Charge transfer with four strictly correlated electrons on 8 sites of a triangular lattice

A finite lattice model has four electrons, at most two per site. Along two unit vectors at 60°, the sites are A (0,0), B (1,0), C (6,0), D (5,1), E (6,1), F (5,2), G (6,2), H (5,3):

  A B         C
             D E
              F G
               H

The Coulomb pair energy 60/r is rounded to w = 60, 35, 30, 23, 13, 12, 11, 11, 10, 10, 10, 9, 9, 8 at squared distances r² = 1, 3, 4, 7, 21, 25, 28, 31, 36, 37, 39, 43, 49, 52. A pair on one site has w = 90. For 0 ≤ x ≤ 1 the mean occupations are ρ = A 1.25 − x, B 1.1 − x, C x, D 0.3, E 0.25, F 0.45, G x, H 0.65. A plan is a mixture of configurations (lists of occupied sites) with these means, and V(x) is the least mean repulsion of any plan.

The pair energies are
   A  B  C  D  E  F  G  H
A 90 60 10 11  9 10  8  9
B    90 12 13 11 11 10 10
C       90 60 60 35 30 23
D          90 60 60 35 30
E             90 60 60 35
F                90 60 60
G                   90 60
H                      90

Lower bounds. For a potential u on the sites, let c be the least of repulsion minus summed u over the 266 configurations. Averaging over a plan gives V(x) ≥ c + Σ u_i ρ_i(x), a line of slope u_C + u_G − u_A − u_B. Each u below is optimal at the stated x, and a configuration that attains c is in brackets.
1. At x = 0, u = (103, 104, 0, 9, 10, 36, 21, 22) has c = 241 − 346 = −105 (AABF) and Σuρ = 278.85 − 186x, so V ≥ 173.85 − 186x.
2. At x = 1, u = (0, 5, 91, 98, 128, 128, 123, 115) has c = 153 − 342 = −189 (ACFG) and Σuρ = 199.25 + 209x, so V ≥ 10.25 + 209x.
3. Lines 1 and 2 cross at x ≈ 0.41, where u = (2, 6, 0, 13, 16, 35, 28, 22) has c = 137 − 49 = 88 (ABDG) and Σuρ = 47.05 + 20x, so V ≥ 135.05 + 20x.
4. Lines 1 and 3 cross at x ≈ 0.19, where u = (40, 13, 0, 9, 10, 36, 21, 22) has c = 165 − 116 = 49 (AACF) and Σuρ = 100 − 32x, so V ≥ 149 − 32x.
5. Lines 2 and 3 cross at x ≈ 0.66, where u = (0, 5, 12, 25, 48, 53, 47, 40) has c = 134 − 93 = 41 (ABEH) and Σuρ = 74.85 + 54x, so V ≥ 115.85 + 54x.
6. Lines 1 and 4 cross at x ≈ 0.16, where u = (103, 76, 0, 64/3, 67/3, 145/3, 21, 22) has c = 241 − 991/3 = −268/3 (AABF) and Σuρ = 15623/60 − 158x, so V ≥ 171.05 − 158x.
7. Lines 3 and 4 cross at x ≈ 0.27, where u = (4, 8, 0, 9, 10, 31, 21, 17) has c = 138 − 43 = 95 (ABCF) and Σuρ = 44 + 9x, so V ≥ 139 + 9x.
8. Lines 3 and 5 cross at x ≈ 0.56, where u = (0, 5, 12, 25, 29, 34, 28, 21) has c = 137 − 58 = 79 (ABDG) and Σuρ = 49.2 + 35x, so V ≥ 128.2 + 35x.
9. Lines 2 and 5 cross at x ≈ 0.68, where u = (0, 5, 85, 98, 121, 126, 120, 113) has c = 153 − 331 = −178 (ACFG) and Σuρ = 195.3 + 200x, so V ≥ 17.3 + 200x.
10. Lines 4 and 7 cross at x ≈ 0.24, where u = (34, 8, 0, 9, 10, 31, 21, 17) has c = 163 − 98 = 65 (AADG) and Σuρ = 81.5 − 21x, so V ≥ 146.5 − 21x.
11. Lines 3 and 7 cross at x ≈ 0.36, where u = (4, 8, 0, 13, 14, 35, 28, 24) has c = 137 − 53 = 84 (ABDG) and Σuρ = 52.55 + 16x, so V ≥ 136.55 + 16x.
12. Lines 3 and 8 cross at x ≈ 0.46, where u = (0, 4, 11, 24, 27, 33, 26, 20) has c = 137 − 54 = 83 (ABDG) and Σuρ = 46.2 + 33x, so V ≥ 129.2 + 33x.
13. Lines 2 and 9 cross at x ≈ 0.78, where u = (0, 5, 87, 98, 128, 126, 125, 113) has c = 153 − 338 = −185 (ACFG) and Σuρ = 197.05 + 207x, so V ≥ 12.05 + 207x.
14. Lines 4 and 10 cross at x ≈ 0.23, where u = (36, 9, 0, 9, 10, 32, 21, 18) has c = 165 − 104 = 61 (AACF) and Σuρ = 86.2 − 24x, so V ≥ 147.2 − 24x.

Upper bounds. At both ends, and wherever the highest line changes, a plan attains it:
x = 0: 0.3 ABDH + 0.25 AABF + 0.25 ABEH + 0.1 ABBF + 0.1 ABFH costs 0.3·133 + 0.25·241 + 0.25·134 + 0.1·242 + 0.1·160 = 173.85.
Lines 1 and 6, x = 2.8/28 = 0.1: 0.3 ABDH + 0.25 ABEH + 0.15 AABF + 0.1 ABCF + 0.1 ABFG + 0.1 ABFH costs 0.3·133 + 0.25·134 + 0.15·241 + 0.1·138 + 0.1·159 + 0.1·160 = 155.25.
Lines 6 and 4, x = 22.05/126 = 0.175: 0.3 ABDH + 0.25 ABEH + 0.175 ABCF + 0.1 ABFG + 0.1 ABFH + 0.075 AAFG costs 0.3·133 + 0.25·134 + 0.175·138 + 0.1·159 + 0.1·160 + 0.075·186 = 143.4.
Lines 4 and 14, x = 1.8/8 = 0.225: 0.3 ABDH + 0.25 ABEH + 0.2 ABFG + 0.125 ABCF + 0.1 ACFH + 0.025 AAFG costs 0.3·133 + 0.25·134 + 0.2·159 + 0.125·138 + 0.1·147 + 0.025·186 = 141.8.
Lines 14 and 10, x = 0.7/3 = 7/30: 17/60 ABDH + 0.25 ABEH + 13/60 ABFG + 7/60 ABCF + 7/60 ACFH + 1/60 AADG costs (17/60)·133 + 0.25·134 + (13/60)·159 + (7/60)·138 + (7/60)·147 + (1/60)·163 = 141.6.
Lines 10 and 7, x = 7.5/30 = 0.25: 0.25 ABDH + 0.25 ABEH + 0.2 ABFG + 0.15 ACFH + 0.1 ABCF + 0.05 ABDG costs 0.25·133 + 0.25·134 + 0.2·159 + 0.15·147 + 0.1·138 + 0.05·137 = 141.25.
Lines 7 and 11, x = 2.45/7 = 0.35: 0.25 ABDG + 0.25 ABEH + 0.25 ACFH + 0.1 ABFG + 0.1 BCFH + 0.05 ABDH costs 0.25·137 + 0.25·134 + 0.25·147 + 0.1·159 + 0.1·151 + 0.05·133 = 142.15.
Lines 11 and 3, x = 1.5/4 = 0.375: 0.275 ABDG + 0.25 ABEH + 0.25 ACFH + 0.125 BCFH + 0.075 ABFG + 0.025 ADGH costs 0.275·137 + 0.25·134 + 0.25·147 + 0.125·151 + 0.075·159 + 0.025·153 = 142.55.
Lines 3 and 12, x = 5.85/13 = 0.45: 0.25 ABEH + 0.2 ABDG + 0.2 BCFH + 0.15 ACFG + 0.1 ACFH + 0.1 ADGH costs 0.25·134 + 0.2·137 + 0.2·151 + 0.15·153 + 0.1·147 + 0.1·153 = 144.05.
Lines 12 and 8, x = 1/2 = 0.5: 0.25 BCFH + 0.2 ABEH + 0.2 ACFG + 0.15 ABDG + 0.1 ADGH + 0.05 ACGH + 0.05 ADEH costs 0.25·151 + 0.2·134 + 0.2·153 + 0.15·137 + 0.1·153 + 0.05·140 + 0.05·154 = 145.7.
Lines 8 and 5, x = 12.35/19 = 0.65: 0.3 BCFG + 0.2 ACGH + 0.2 ADEH + 0.1 ADGH + 0.1 BCFH + 0.05 ABEH + 0.05 ACFG costs 0.3·158 + 0.2·140 + 0.2·154 + 0.1·153 + 0.1·151 + 0.05·134 + 0.05·153 = 150.95.
Lines 5 and 9, x = 98.55/146 = 0.675: 0.325 BCFG + 0.25 ACGH + 0.225 ADEH + 0.075 ADGH + 0.075 BCFH + 0.025 ACFG + 0.025 BEFH costs 0.325·158 + 0.25·140 + 0.225·154 + 0.075·153 + 0.075·151 + 0.025·153 + 0.025·187 = 152.3.
Lines 9 and 13, x = 5.25/7 = 0.75: 0.25 ACGH + 0.25 BCFG + 0.15 ADEH + 0.15 CDGH + 0.1 ACFG + 0.1 BEFH costs 0.25·140 + 0.25·158 + 0.15·154 + 0.15·238 + 0.1·153 + 0.1·187 = 167.3.
Lines 13 and 2, x = 1.8/2 = 0.9: 0.3 CDGH + 0.25 ACFG + 0.15 CEGH + 0.1 ACGH + 0.1 BCFG + 0.1 BEFH costs 0.3·238 + 0.25·153 + 0.15·268 + 0.1·140 + 0.1·158 + 0.1·187 = 198.35.
x = 1: 0.3 CDGH + 0.25 ACFG + 0.25 CEGH + 0.1 BCFG + 0.1 CFGH costs 0.3·238 + 0.25·153 + 0.25·268 + 0.1·158 + 0.1·268 = 219.25.
Mixing neighbouring plans attains it in between, so V is exact throughout. Its greatest sag below its end-to-end chord is 52.41, and relative to that the largest gap was 89% with 2 lines, 7.9% with 3, 6.2% with 4, 3.3% with 5, 3.1% with 6 or 7, 1.8% with 8, 0.45% with 9 to 12 and 0.035% with 13.

At a kink two potentials are optimal, so their difference stops a combination of counts n from fluctuating:
x | slope | in every optimal plan
0.1 | −186 → −158 | 37n(DEF) − 84n(B) = −47
0.175 | −158 → −32 | 37n(CGH) − 152n(AB) = −267
0.225 | −32 → −24 | n(CDEG) = 1
7/30 | −24 → −21 | 2n(A) + n(BFH) = 4
0.25 | −21 → 9 | n(A) = 1
0.35 | 9 → 16 | 7n(GH) + 4n(DEF) = 11
0.375 | 16 → 20 | n(E) − n(ABH) = −2
0.45 | 20 → 33 | n(CDE) = 1
0.5 | 33 → 35 | n(EG) − n(A) = 0
0.65 | 35 → 54 | n(EFGH) = 2
0.675 | 54 → 200 | n(AB) = 1
0.75 | 200 → 207 | 7n(E) + 5n(G) + 2n(C) = 7, and also n(CE) = 1
0.9 | 207 → 209 | 2n(C) + n(FH) − n(G) = 2, and also n(CFH) = 2
For any bias b between 54 and 200, V(x) − bx is least at x = 0.675.